Proving the ground-state spin of an eight-dot piece of the triangular lattice as the repulsion varies

The dots, with one orbital each, lie on a triangular grid:

 1   2       3   4
   5   6   7
         8

The 10 nearest-neighbour bonds are 1–2, 3–4, 5–6–7–8, 1–5, 2–5, 2–6, 3–7 and 6–8. The Hamiltonian is H = −t Σ hᵢⱼ + U Σ nᵢ↑nᵢ↓ + Σ Vᵢⱼnᵢnⱼ, where hᵢⱼ = Σσ (c†ᵢσ cⱼσ + h.c.) hops along a bond. Here t = 1, so energies are in units of t. The last sum has each pair of dots once. At r spacings apart, Vᵢⱼ is 1/r rounded to 0.01.

E(S) is the finite model's lowest energy with eight electrons and total spin S. Which spin is lowest at each point of 1.5 ≤ U ≤ 8?

Lower bounds are rounded down, intervals where the spin is proved are rounded inwards, and those that contain a crossing outwards. Percentages come from the printed intervals.

The one-electron levels are −2.881, −1.767, −0.922, 0.428, 0.667, 1, 1.553 and 1.920, so eight free electrons close a shell below a gap of 0.239. Values on a grid prove nothing in between, but each E is a minimum of functions linear in U, and so is concave. It therefore lies above the chord through any two lower bounds, between their points, and below the straight line ⟨H(U)⟩ of any one trial state, whose slope is that state's number of doubly occupied sites. The lower bounds below come from verified Cholesky factorizations (the numbers of multiplets are 1764 for S = 0 and 2352 for S = 1; 27 s in all), and the lines from the lowest state at each point, rounded upwards.

U | E(0) ≥ | line above E(0) | E(1) ≥ | line above E(1) | other spins ≥
1.5 | 7.8928 | 4.8085 + 2.0563U | 7.9380 | 4.9577 + 1.9869U | 10.3379
2 | 8.8881 | 5.0379 + 1.9252U | 8.9036 | 5.1544 + 1.8747U | 11.0375
2.5 | 9.8179 | 5.3336 + 1.7938U | 9.8116 | 5.4206 + 1.7565U | 11.6890
3 | 10.6812 | 5.7057 + 1.6586U | 10.6588 | 5.7666 + 1.6308U | 12.2897
3.5 | 11.4749 | 6.1749 + 1.5144U | 11.4406 | 6.2107 + 1.4943U | 12.8376
4 | 12.1930 | 6.7731 + 1.3551U | 12.1506 | 6.779 + 1.343U | 13.3310
4.5 | 12.8270 | 7.5249 + 1.1783U | 12.7810 | 7.4859 + 1.1768U | 13.7696
5 | 13.3323 | 9.4258 + 0.7814U | 13.3264 | 8.2996 + 1.0054U | 14.1549
6 | 14.0109 | 10.4664 + 0.5908U | 14.1731 | 10.035 + 0.6898U | 14.7820
8 | 14.9413 | 12.028 + 0.3642U | 15.1124 | 12.2749 + 0.3547U | 15.6152

The lines above E(0) from U = 6 and 8 meet at U ≈ 6.89144, at a height of 14.5379. The nearest rival chord, under E(1), is at 14.5918 there and clears both ends too, so S = 0 on that whole interval. Between U = 2 and 2.5, the chord under E(1) minus the line 5.0379 + 1.9252U above E(0) goes from 0.0153 to −0.0393, which gives S = 0 from 2 up to 2.14. Between U = 3 and 2.5, the chord under E(0) minus the line 5.7666 + 1.6308U above E(1) goes from 0.0222 to −0.0257, which gives S = 1 from 3 down to 2.77. The points were chosen one at a time, each near the middle of a long stretch that was still open. Using every interval's chords and the lines from its two ends, they decide this much:

point added | proved | share of the range left open
1.5 and 8 | S = 0 on (1.5, 1.54) and (7.77, 8) | 96%
4 | S = 0 on (1.5, 1.62) and (7.55, 8); S = 1 on (3.89, 4.06) | 89%
6 | S = 0 on (1.5, 1.62) and (5.62, 8); S = 1 on (3.89, 4.09) | 58%
3 | S = 0 on (1.5, 1.68) and (5.62, 8); S = 1 on (2.91, 3.18) and (3.76, 4.09) | 51%
5 | S = 0 on (1.5, 1.68) and (5.1, 8); S = 1 on (2.91, 3.18), (3.76, 4.2) and (4.96, 5.01) | 41%
2 | S = 0 on (1.5, 2.09) and (5.1, 8); S = 1 on (2.87, 3.18), (3.76, 4.2) and (4.96, 5.01) | 34%
2.5 | S = 0 on (1.5, 2.14) and (5.1, 8); S = 1 on (2.45, 2.7), (2.77, 3.18), (3.76, 4.2) and (4.96, 5.01) | 28%
4.5 | S = 0 on (1.5, 2.14) and (5.1, 8); S = 1 on (2.45, 2.7), (2.77, 3.18) and (3.76, 5.01) | 16%
3.5 | S = 0 on (1.5, 2.14) and (5.1, 8); S = 1 on (2.45, 2.7) and (2.77, 5.01) | 7.2%

The singlet and the triplet cross somewhere in 2.14 ≤ U ≤ 2.45. At U = 2.5 their lines' slopes are 1.7938 and 1.7565, so raising U favours the triplet. The triplet and the singlet cross somewhere in 5.01 ≤ U ≤ 5.10. At U = 5 their lines' slopes are 1.0054 and 0.7814, so raising U favours the singlet.